Anticommuting sets for the transverse-field Ising model on a graph of six sites and seven bonds

Each site has a spin ½ with Pauli matrices X, Y, Z, and a string is a product of these. Enclose the lowest eigenvalue E₀ of
  (a) H = −Z₁Z₂ − Z₁Z₃ − Z₂Z₃ − Z₂Z₄ − Z₃Z₄ − Z₄Z₅ − Z₄Z₆ − 2X₁ − 2X₂ − 2X₃ − 2X₄ − 2X₅ − 2X₆
  (b) H = Z₁Z₂ + Z₁Z₃ + Z₂Z₃ + Z₂Z₄ + Z₃Z₄ + Z₄Z₅ + Z₄Z₆ − 5X₁ − 5X₂ − 5X₃ − 5X₄ − 5X₅ − 5X₆

Bounds are rounded outwards (lower ones down, upper ones up). Percentages come from the rounded numbers as printed.

(a) Giving each term its own lowest eigenvalue, E₀ ≥ −19. These terms anticommute:
  Z₁Z₂ with X₁, X₂
  Z₁Z₃ with X₁, X₃
  Z₂Z₃ with X₂, X₃
  Z₂Z₄ with X₂, X₄
  Z₃Z₄ with X₃, X₄
  Z₄Z₅ with X₄, X₅
  Z₄Z₆ with X₄, X₆
A sum Σ aP of mutually anticommuting strings squares to Σ a², so it is at least −√(Σ a²). Splitting the terms into such groups,
  −2X₁ − Z₁Z₂ ≥ −√(4 + 1) = −√5
  −2X₂ − Z₂Z₃ ≥ −√(4 + 1) = −√5
  −2X₃ − Z₁Z₃ ≥ −√(4 + 1) = −√5
  −2X₄ − Z₂Z₄ ≥ −√(4 + 1) = −√5
  −2X₅ − Z₄Z₅ ≥ −√(4 + 1) = −√5
  −2X₆ − Z₄Z₆ ≥ −√(4 + 1) = −√5
  −Z₃Z₄ ≥ −1
and E₀ ≥ −1 − 6√5 ≥ −14.4165.

Putting a = ⟨P⟩ gives Σ⟨P⟩² ≤ 1 on any such set. These inequalities can be added with weights, even where the sets overlap. The weighted sets
  4 × {Z₁Z₂, X₁}
  1 × {Z₁Z₃, X₁}
  3 × {Z₁Z₃, X₃}
  4 × {Z₂Z₃, X₂}
  1 × {Z₂Z₄, X₂}
  3 × {Z₂Z₄, X₄}
  2 × {Z₃Z₄, X₃}
  2 × {Z₃Z₄, X₄}
  5 × {Z₄Z₅, X₅}
  5 × {Z₄Z₆, X₆}
add up to 4⟨Z₁Z₂⟩² + 4⟨Z₁Z₃⟩² + 4⟨Z₂Z₃⟩² + 4⟨Z₂Z₄⟩² + 4⟨Z₃Z₄⟩² + 5⟨Z₄Z₅⟩² + 5⟨Z₄Z₆⟩² + 5⟨X₁⟩² + 5⟨X₂⟩² + 5⟨X₃⟩² + 5⟨X₄⟩² + 5⟨X₅⟩² + 5⟨X₆⟩² ≤ 30. By Cauchy–Schwarz, with each squared coupling divided by its coefficient in that sum,
  ⟨H⟩² ≤ 30·(1/4 + 1/4 + 1/4 + 1/4 + 1/4 + 1/5 + 1/5 + 4/5 + 4/5 + 4/5 + 4/5 + 4/5 + 4/5) = 387/2,
so E₀ ≥ −3√86/2 ≥ −13.9105.

For an upper bound, take these blocks side by side (unnormalized, with Z = 1 on ↑):
  3|↑↑↑⟩ + 3|↑↑↓⟩ + 3|↑↓↑⟩ + 4|↑↓↓⟩ + 2|↓↑↑⟩ + 3|↓↑↓⟩ + 3|↓↓↑⟩ + 7|↓↓↓⟩ on sites 1, 2 and 3, with ⟨X₁⟩ = 52/57, ⟨X₂⟩ = ⟨X₃⟩ = 16/19, ⟨Z₂⟩ = ⟨Z₃⟩ = −26/57, ⟨Z₁Z₂⟩ = ⟨Z₁Z₃⟩ = 1/3, ⟨Z₂Z₃⟩ = 7/19
  2|↑↑↑⟩ + 2|↑↑↓⟩ + 2|↑↓↑⟩ + 2|↑↓↓⟩ + 2|↓↑↑⟩ + 3|↓↑↓⟩ + 3|↓↓↑⟩ + 4|↓↓↓⟩ on sites 4, 5 and 6, with ⟨X₄⟩ = 8/9, ⟨Z₄⟩ = −11/27, ⟨X₅⟩ = ⟨X₆⟩ = 26/27, ⟨Z₄Z₅⟩ = ⟨Z₄Z₆⟩ = 2/9
A term's mean is the product of its parts' means in the blocks. This gives ⟨H⟩ = −1/3 − 1/3 − 7/19 − (−26/57)·(−11/27) − (−26/57)·(−11/27) − 2/9 − 2/9 − 2·(52/57) − 2·(16/19) − 2·(16/19) − 2·(8/9) − 2·(26/27) − 2·(26/27) ≤ −12.6738.

Hence −13.9105 ≤ E₀ ≤ −12.6738, a gap of 9.8% of the trial energy's depth below the spectrum's mean (at 0). Numerically (uncertified) E₀ ≈ −13.1373, so the lower bound has 63% of the slack. In the numerical ground state the sets have Σ⟨P⟩² ≈ 0.93, 0.93, 0.83, 0.88, 0.85, 0.84, 0.85, 0.84, 0.99, 0.99. Equality in the bound would need, among other things, ⟨Z₄Z₅⟩ ≈ 0.43, ⟨Z₄Z₆⟩ ≈ 0.43 and ⟨Z₁Z₂⟩ ≈ 0.54, where that state has 0.28, 0.28 and 0.39.

(b) Term by term, E₀ ≥ −37. Grouping the terms,
  −5X₁ + Z₁Z₂ ≥ −√(25 + 1) = −√26
  −5X₂ + Z₂Z₃ ≥ −√(25 + 1) = −√26
  −5X₃ + Z₁Z₃ ≥ −√(25 + 1) = −√26
  −5X₄ + Z₂Z₄ ≥ −√(25 + 1) = −√26
  −5X₅ + Z₄Z₅ ≥ −√(25 + 1) = −√26
  −5X₆ + Z₄Z₆ ≥ −√(25 + 1) = −√26
  Z₃Z₄ ≥ −1
and E₀ ≥ −1 − 6√26 ≥ −31.5942.

The weighted sets
  2 × {Z₁Z₂, X₁}
  1 × {Z₁Z₃, X₁}
  2 × {Z₁Z₃, X₃}
  2 × {Z₂Z₃, X₂}
  1 × {Z₂Z₄, X₂}
  2 × {Z₂Z₄, X₄}
  1 × {Z₃Z₄, X₃}
  1 × {Z₃Z₄, X₄}
  3 × {Z₄Z₅, X₅}
  3 × {Z₄Z₆, X₆}
add up to 2⟨Z₁Z₂⟩² + 3⟨Z₁Z₃⟩² + 2⟨Z₂Z₃⟩² + 3⟨Z₂Z₄⟩² + 2⟨Z₃Z₄⟩² + 3⟨Z₄Z₅⟩² + 3⟨Z₄Z₆⟩² + 3⟨X₁⟩² + 3⟨X₂⟩² + 3⟨X₃⟩² + 3⟨X₄⟩² + 3⟨X₅⟩² + 3⟨X₆⟩² ≤ 18. By Cauchy–Schwarz,
  ⟨H⟩² ≤ 18·(1/2 + 1/3 + 1/2 + 1/3 + 1/2 + 1/3 + 1/3 + 25/3 + 25/3 + 25/3 + 25/3 + 25/3 + 25/3) = 951,
so E₀ ≥ −√951 ≥ −30.8383.

For an upper bound, take these blocks side by side:
  |↑⟩ + |↓⟩ on site 1, with ⟨X₁⟩ = 1, ⟨Z₁⟩ = 0
  4|↑↑↑⟩ + 5|↑↑↓⟩ + 5|↑↓↑⟩ + 5|↑↓↓⟩ + 5|↓↑↑⟩ + 5|↓↑↓⟩ + 5|↓↓↑⟩ + 4|↓↓↓⟩ on sites 2, 3 and 4, with ⟨X₂⟩ = ⟨X₃⟩ = ⟨X₄⟩ = 90/91, ⟨Z₂⟩ = ⟨Z₃⟩ = ⟨Z₄⟩ = 0, ⟨Z₂Z₃⟩ = ⟨Z₂Z₄⟩ = ⟨Z₃Z₄⟩ = −9/91
  |↑⟩ + |↓⟩ on site 5, with ⟨X₅⟩ = 1, ⟨Z₅⟩ = 0
  |↑⟩ + |↓⟩ on site 6, with ⟨X₆⟩ = 1, ⟨Z₆⟩ = 0
This gives ⟨H⟩ = −9/91 − 9/91 − 9/91 − 5 − 5·(90/91) − 5·(90/91) − 5·(90/91) − 5 − 5 = −2742/91 ≤ −30.1318.

Hence −30.8383 ≤ E₀ ≤ −30.1318, a gap of 2.3% of the trial energy's depth below the spectrum's mean (at 0). Numerically E₀ ≈ −30.3246, so the lower bound has 73% of the slack. In the ground state the sets have Σ⟨P⟩² ≈ 0.99, 0.99, 0.98, 0.98, 0.98, 0.97, 0.98, 0.97, 1.00, 1.00. Equality in the bound would need, among other things, ⟨Z₂Z₃⟩ ≈ −0.29, ⟨Z₁Z₂⟩ ≈ −0.29 and ⟨Z₃Z₄⟩ ≈ −0.29, where that state has −0.07, −0.09 and −0.09.